Ising network of six spins with a staggered mode

With Pauli matrices X, Y, Z, and no cut-off on the quanta, whose energy is the unit,
H = h + a†a + gV(a + a†), g = 0.4,
h = X₁ + X₂ + X₃ + X₄ + X₅ + X₆ − 0.5(Z₁Z₂ + Z₁Z₃ + Z₂Z₃ + Z₂Z₅ + Z₂Z₆ + Z₃Z₄ + Z₃Z₆ + Z₄Z₅),
V = Z₁ − Z₂ − Z₃ + Z₄ + Z₅ + Z₆.
Enclose the lowest energy E.

Bounds are rounded outwards (lower ones down, upper ones up). Gaps come from the printed numbers.

h has the lowest level −6.676. With |A|² = A†A, dropping |a + gV|² leaves h − 0.16V² ≥ −7.591, where
V² = 6 − 2(Z₁Z₂ + Z₁Z₃ − Z₁Z₄ − Z₁Z₅ − Z₁Z₆ − Z₂Z₃ + Z₂Z₄ + Z₂Z₅ + Z₂Z₆ + Z₃Z₄ + Z₃Z₅ + Z₃Z₆ − Z₄Z₅ − Z₄Z₆ − Z₅Z₆).
The bound ignores the commutators
C = [h, V] = −2i(Y₁ − Y₂ − Y₃ + Y₄ + Y₅ + Y₆),
D = [V, C] = −4(X₁ + X₂ + X₃ + X₄ + X₅ + X₆),
C†C = 24 − 8(Y₁Y₂ + Y₁Y₃ − Y₁Y₄ − Y₁Y₅ − Y₁Y₆ − Y₂Y₃ + Y₂Y₄ + Y₂Y₅ + Y₂Y₆ + Y₃Y₄ + Y₃Y₅ + Y₃Y₆ − Y₄Y₅ − Y₄Y₆ − Y₅Y₆).

Eigenstates have ⟨[H, Va]⟩ = ⟨(C − V)a − gV²⟩ = 0. Adding cg times this and its adjoint turns the square into |a + g(1 − c)V − gcC|², and leaves h − g²[(1 + c²)V² − c(1 − c)D + c²C†C]. Its lowest level, a lower bound on E for any c, is at least −7.250 at c = 0.15, −7.209 at 0.2, −7.206 at 0.25, −7.240 at 0.3 and −7.662 at 0.4 (near the best of eleven values tried, 30 ms in all). For c = 0.25 the operator is
h − 0.17V² + 0.03D − 0.01C†C = −1.26 + 0.88(X₁ + X₂ + X₃ + X₄ + X₅ + X₆) + 0.08(Y₁Y₂ + Y₁Y₃ − Y₁Y₄ − Y₁Y₅ − Y₁Y₆ − Y₂Y₃ + Y₂Y₄ + Y₂Y₅ + Y₂Y₆ + Y₃Y₄ + Y₃Y₅ + Y₃Y₆ − Y₄Y₅ − Y₄Y₆ − Y₅Y₆) − 0.16(Z₁Z₂ + Z₁Z₃ + Z₂Z₅ + Z₂Z₆ + Z₃Z₄ + Z₃Z₆) − 0.34(Z₁Z₄ + Z₁Z₅ + Z₁Z₆ − Z₂Z₄ − Z₃Z₅ + Z₄Z₆ + Z₅Z₆) − 0.84(Z₂Z₃ + Z₄Z₅).

The adiabatic bound works with the coordinate q = (a + a†)/2 instead. The zero-point energy of an oscillator of frequency κ gives a†a ≥ (1 − κ²)q² − (1 − κ)/2, and what is left can be minimized at each q. The lowest level of h + 0.8qV is concave in q, so it lies above its chords, and its slope is at most 4.8 in size. At q = 0, ±0.4, …, ±2.8 it is at least −6.677, −6.891, −7.399, −8.117, −9.067, −10.267, −11.676, −13.23. With κ = 0.25 the worst piece is −5.963 − 1.795q + 0.9375q² − 0.375, at q ≈ 0.957, so E ≥ −7.198. A finer and wider grid gives −7.174 at κ = 0.3, and a coherent state at q = 0.7 gives E ≤ −6.761.

Ritz gives −6.881 with 1 quantum, −6.949 with 2, −6.994 with 4 and −7.00678 with 8. From below, E ≥ x if every 64×64 pivot Fₙ = h + n − x − (n + 1)g²VFₙ₊₁⁻¹V is positive, where a completed square shows Fₙ ≥ n/2 for large n. With that and Ritz at 33 quanta, E is in [−7.0071788, −7.0071787] (0.3 s). Relative to the shift from h's level (≈ 0.331) the gaps are 176% (square), 60% (commutator) and 50% (adiabatic).

uncertified means | h | V² | D | C†C
lowest level at c = 0 | −6.14 | 9.04 | 21.13 | 14.37
at c = 0.25 | −6.19 | 8.63 | 20.24 | 15.37
Ritz state, with ⟨a†a⟩ ≈ 0.46 | −6.18 | 6.88 | 19.13 | 27.90

As g varies, with the lower bounds on the left:
g | square | commutator (c) | adiabatic (κ) | E | coherent state
0.1 | −6.718 | −6.698 (0.2) | −6.702 (0.95) | [−6.690, −6.689] | −6.676
0.2 | −6.848 | −6.768 (0.2) | −6.775 (0.82) | [−6.733, −6.732] | −6.676
0.3 | −7.100 | −6.905 (0.2) | −6.913 (0.6) | [−6.819, −6.818] | −6.676
0.4 | −7.591 | −7.206 (0.25) | −7.174 (0.3) | [−7.008, −7.007] | −6.761
0.6 | −12.038 | −11.938 (0.05) | −12.295 (0) | [−11.817, −11.816] | −11.792
0.8 | −21.569 | −21.527 (0.03) | −21.970 (0) | [−21.476, −21.475] | −21.469